Bounds on the spin states of a ligand-bridged pair of ions of spin 1/2 and 3/2, with an extra electron

The cluster has five orbitals and seven electrons, with model parameters in eV:
- ion A: orbital d₁ at ε = −4; U = 8
- ligand L: orbital p at ε = 0; no interaction
- ion B: orbitals d₁, d₂ and d₃ at ε = −16; U = 8, J = 1
Each atom has Σ εᵢnᵢ + U Σ nᵢ↑nᵢ↓, plus Kanamori's (U − 5J/2)nᵢnⱼ − 2J Sᵢ·Sⱼ + J(c†ᵢ↑c†ᵢ↓cⱼ↓cⱼ↑ + h.c.) for each pair of its orbitals. The hopping −t Σσ (c†ᵢσ cⱼσ + h.c.) has t = 1.2 for A(d₁)–L(p) and B(d₁)–L(p).

E(S) is this finite model's lowest energy with total spin S, measured from −33 eV, the rounded minimum without hopping. Which spin is lowest, and how much of the Hilbert space does a proof need?

Bounds are rounded outwards (lower ones down, upper ones up, after a tiny safety margin that can shift even round values). Unless stated otherwise, differences and percentages come from the printed numbers, and those marked ≤ are rounded up.

Write n(s) for an atom with n electrons and spin s. The atomic multiplets used below are
- A: 0(0) at 0; 1(1/2) at −4; 2(0) at 0
- L: 0 for any filling
- B: 3(3/2) at −33; 3(1/2) at −30 and −28; 4(1) at −29; 4(0) at −27; 5(1/2) at −20

Sort the states of spin S into classes by the multiplet on each atom. If a state's parts have lengths xₖ, then ⟨H⟩ ≥ Σ fₖxₖ² − 2Σ τₖₗxₖxₗ, where fₖ is class k's atomic energy and τₖₗ, for l < k, is the norm of the hopping between two classes. So this comparison matrix's lowest eigenvalue bounds E(S) from below. H also conserves the parity of the electron count in each of {A(d₁), L(p), B(d₁)}, B(d₂) and B(d₃), so each parity sector can have its own matrix, and E(S) is at least the least of their bounds. Numerically a lowest state lies in (even, even, odd) for S = 1/2 and (odd, odd, odd) for S = 3/2. There the matrix has nine classes for S = 1/2 and three classes for S = 3/2.

class | A L B | f | τ to earlier rows, S = 1/2 | τ to earlier rows, S = 3/2 | x² at the bound, S = 3/2 | true weight
1 | 1(1/2) 2(0) 4(1) | 0 | – | – | 0.441 | 0.441
2 | 2(0) 2(0) 3(3/2) | 0 | no such state | – | 0.440 | 0.440
3 | 1(1/2) 2(0) 4(0) | 2 | – | no such state | – | –
4 | 2(0) 2(0) 3(1/2) | 3 | – | no such state | – | –
5 | 2(0) 1(1/2) 4(1) | 4 | 1.20 to 1, 1.04 to 4 | 1.20 to 1, 1.20 to 2 | 0.119 | 0.119
6 | 2(0) 2(0) 3(1/2) | 5 | 1.04 to 5 | no such state | – | –
7 | 2(0) 1(1/2) 4(0) | 6 | 1.20 to 3, 0.600 to 4, 0.600 to 6 | no such state | – | –
8 | 1(1/2) 1(1/2) 5(1/2) | 9 | 1.20 to 1, 1.20 to 3 | no such state | – | –
9 | 0(0) 2(0) 5(1/2) | 13 | 1.70 to 8 | no such state | – | –
10 | 2(0) 0(0) 5(1/2) | 13 | 1.47 to 5, 0.849 to 7, 1.70 to 8 | no such state | – | –

With their entries unrounded, the matrices' lowest eigenvalues are at least −0.5615 and −0.6230. Next, keep all states below a cut in f. Alone they give an upper bound. Keeping their coupling to the rest, whose own block is replaced by floors from its comparison matrix, gives a lower bound. For S = 3/2 the cuts keep 4, 4, 7, 10 and 10 of 10 states. The last row is a verified diagonalization, and the others took 0.09 s in all.

method | E(1/2) | E(3/2)
classes by charge alone | ≥ −0.725 | ≥ −0.697
classes by multiplet | ≥ −0.592 | ≥ −0.697
classes by multiplet and parity | ≥ −0.562 | ≥ −0.623
cut at 1 eV | [−0.562, 0.001] | [−0.623, 0.001]
cut at 3 eV | [−0.562, 0.001] | [−0.623, 0.001]
cut at 6 eV | [−0.562, −0.373] | [−0.623, −0.622]
cut at 10 eV | [−0.544, −0.511] | [−0.623, −0.622]
cut at 16 eV | [−0.544, −0.543] | [−0.623, −0.622]
all states | [−0.5436, −0.5435] | [−0.6230, −0.6229]

For S = 3/2 the multiplet bound in the sector shown is tight to 10⁻⁶ eV before rounding. The ground state is a quartet, and the doublet is 79.3 to 79.5 meV higher. Given its upper bound, the rows down to classes by multiplet already exclude the other spin shown.

With every hopping scaled, the bound by multiplet and parity and a numerical eigenvector give these brackets.

factor | E(1/2) | E(3/2) | width/|E(3/2)|
0.25 | [−0.03269, −0.03261] | [−0.04451, −0.04450] | ≤0.03%
0.5 | [−0.1329, −0.1317] | [−0.17256, −0.17255] | ≤0.01%
1.5 | [−1.334, −1.254] | [−1.23729, −1.23728] | ≤0.01%
2 | [−2.418, −2.236] | [−1.93955, −1.93954] | ≤0.01%